The saturation field of the ionic Hubbard model on a chain with four-rings and five sites per cell

Spin-½ electrons move on an infinite one-dimensional lattice with sites A, B, C, D and E in each cell. Each cell's bonds, with the far end's cell offset in brackets, are of two types:
  α: A–B, A–E, B–D, D–E
  β: B–C, C–E, B–C(1), E–C(1)
Coordination numbers are 2 for A and D, and 4 for B, C and E.

  H = −Σ_bonds t T_ij + Σ_sites [U d_i + ε n_i],

with T_ij = Σ_σ (c†_iσ c_jσ + h.c.), n_i = n_i↑ + n_i↓ and d_i = n_i↑ n_i↓. Here t = 1 and U = 2; ε = −0.5 on A, C and D; ε = 0.5 on B and E. There is n = 1 electron per site. A field adds −ω times the total Sᶻ. What is the least ω = ω_c at which the state with all spins up is a ground state?

Bounds are rounded outwards (lower ones down, upper ones up), and Lanczos's values of Δ up. Percentages come from the printed bounds.

A lower bound on ω_c. The polarized state cannot hop, and is an eigenstate of H with energy −0.1 per site. If one flipped spin changes H by Δ, a dilute gas of them wins for ω < −Δ. Apply S⁻_A − 2 S⁻_B + 3 S⁻_C + S⁻_D − 2 S⁻_E, summed over the cells R with phase exp(ikR) at k = 0. Lanczos's recursion from this state has the diagonal elements 0, 2, 14858/7479, ≈2.0094, ≈1.9956 and squared couplings 272/19, 7479/323, ≈5.5653, ≈21.244. Numbers marked ≈ are rounded from exact fractions, which the later steps use. Two vectors give Δ = 1 − √(1 + 272/19) ≤ −2.9135, and further ones −4.6124, −4.8262 and −5.0031.
A larger basis has every configuration, up to translation, that H reaches in a few steps from a flip within one site. With 143 of them, the lowest Δ is about −5.100 at k = 0, −5.063 at π/6, −4.954 at π/3, −4.779 at π/2, −4.546 at 2π/3, −4.278 at 5π/6 and −4.083 at π. At k = 0 the proved bounds are:
steps | configurations | ω_c is at least
1 | 21 | 3.0090
2 | 43 | 4.6254
3 | 67 | 4.8792
4 | 93 | 5.0273
6 | 143 | 5.1000
9 | 217 | 5.1232
12 | 293 | 5.1286
The flip can also fall apart. A hole at k = 0 changes H by at most −3.5000, and a distant down electron at k = 0 by at most −1.5000, so ω_c ≥ 5, which is no better.

An upper bound. Spread the terms of one cell of H − ωSᶻ − μ Σ n_i over equivalent places in a cluster operator h, or in several (I, II, …). The whole is then a positive sum of symmetric copies of these, so if all spins up is lowest in each, it is an exact ground state. The table has the least ω for which this was proved, with each type of term's total shared equally and with the shares optimized. In equal sharing, each of several clusters counts once for every symmetric copy that it has per cell. The equivalent sites are A ~ D and B ~ E. Sites are named by position, so B1 is site B of cell 1.
row | sites | bonds | equal weights | optimized | excess over 5.1286 | seconds
(a) | A0 B0; B0 C0 | 1α; 1β | 7.111 | 5.942 | 16% | <0.1
(b) | A0 B0 C0 | 1α 1β | 5.816 | 5.816 | 13% | <0.1
(c) | A0 B0 C0 E0 | 2α 2β | 5.632 | 5.632 | 9.8% | <0.1
(d) | A0 B0 C0 D0 E0 | 4α 2β | 5.595 | 5.595 | 9.1% | 0.1
(e) | A0 B0 C0 D0 E0 C1 | 4α 4β | 5.445 | 5.445 | 6.2% | 0.7
(f) | A0 B0 C0 D0 E0 B1 C1 | 4α 5β | 6.063 | 5.391 | 5.1% | 2

Row (a), with sites numbered from 1 as listed, has bonds α 12 in I and β 12 in II. At ω = 5.95 and μ = 1.058, take
  h on I = −4 T_12 + 4 d_1 − 0.392 d_2 − 3.116 n_1 + 0.485 n_2 − 11.9 Sᶻ_1 − 4.512 Sᶻ_2.
  h on II = −4 T_12 + 4.392 d_1 + 2 d_2 − 1.601 n_1 − 1.558 n_2 − 7.388 Sᶻ_1 − 5.95 Sᶻ_2.
All spins up has −10.837 and −9.828. With Sᶻ lower by ½, 1, 3/2, … the lowest levels exceed that by about 0.005, 0.01, 8.54, 16.41 on I; 0.67, 0.008, 7.54, 13.34 on II. So ω_c ≤ 5.95. The table's 5.942 has a separate certificate, not shown, with less rounded coefficients.

Row (b) has bonds α 12, β 23. At ω = 5.82 and μ = 1.408, take
  h = −4 T_12 − 4 T_23 + 4 d_1 + 4 d_2 + 2 d_3 − 3.816 n_1 − 1.816 n_2 − 1.908 n_3 − 11.64 Sᶻ_1 − 11.64 Sᶻ_2 − 5.82 Sᶻ_3.
All spins up has −22.09. The levels exceed that by about 0.003, 0.006, 4.08, 9.01, 19.31, 29.10. So ω_c ≤ 5.82. The table's 5.816 has a separate certificate.

Row (d) has bonds α 12 15 24 45, β 23 35. At ω = 5.6 and μ = 0.704, take
  h = −4(T_12 + T_15 + T_24 + T_45)/4 − 4(T_23 + T_35)/2 + 4(d_1 + d_4)/2 + 4(d_2 + d_5)/2 + 2 d_3 − 2.408(n_1 + n_4)/2 − 0.408(n_2 + n_5)/2 − 1.204 n_3 − 11.2(Sᶻ_1 + Sᶻ_4)/2 − 11.2(Sᶻ_2 + Sᶻ_5)/2 − 5.6 Sᶻ_3.
All spins up has −18.02. The levels exceed that by about 0.004, 0.005, 2.56, 5.53, 8.16, 11.13, 13.76, 16.81, 22.40, 28.00. So ω_c ≤ 5.6. The table's 5.595 has a separate certificate.

Row (e) has bonds α 12 15 24 45, β 23 26 35 56. At ω = 5.45 and μ = 1.222, take
  h = −4(T_12 + T_15 + T_24 + T_45)/4 − 4(T_23 + T_26 + T_35 + T_56)/4 + 4(d_1 + d_4)/2 + 4(d_2 + d_5)/2 + 2(d_3 + d_6)/2 − 3.444(n_1 + n_4)/2 − 1.444(n_2 + n_5)/2 − 1.722(n_3 + n_6)/2 − 10.9(Sᶻ_1 + Sᶻ_4)/2 − 10.9(Sᶻ_2 + Sᶻ_5)/2 − 5.45(Sᶻ_3 + Sᶻ_6)/2.
All spins up has −20.235. The levels exceed that by about 0.002, 0.004, 1.26, 2.69, 4.73, 7.11, 9.65, 12.33, 15.19, 17.93, 22.70, 27.25. So ω_c ≤ 5.45. The table's 5.445 has a separate certificate.

Row (f) is best, and equal weights reach only 5.445. Result: 5.1286 ≤ ω_c ≤ 5.391. So no larger complex can lie more than 0.2624 per flip below the best of the trial states. The upper bound comes from row (f), by a separate certificate that is not shown.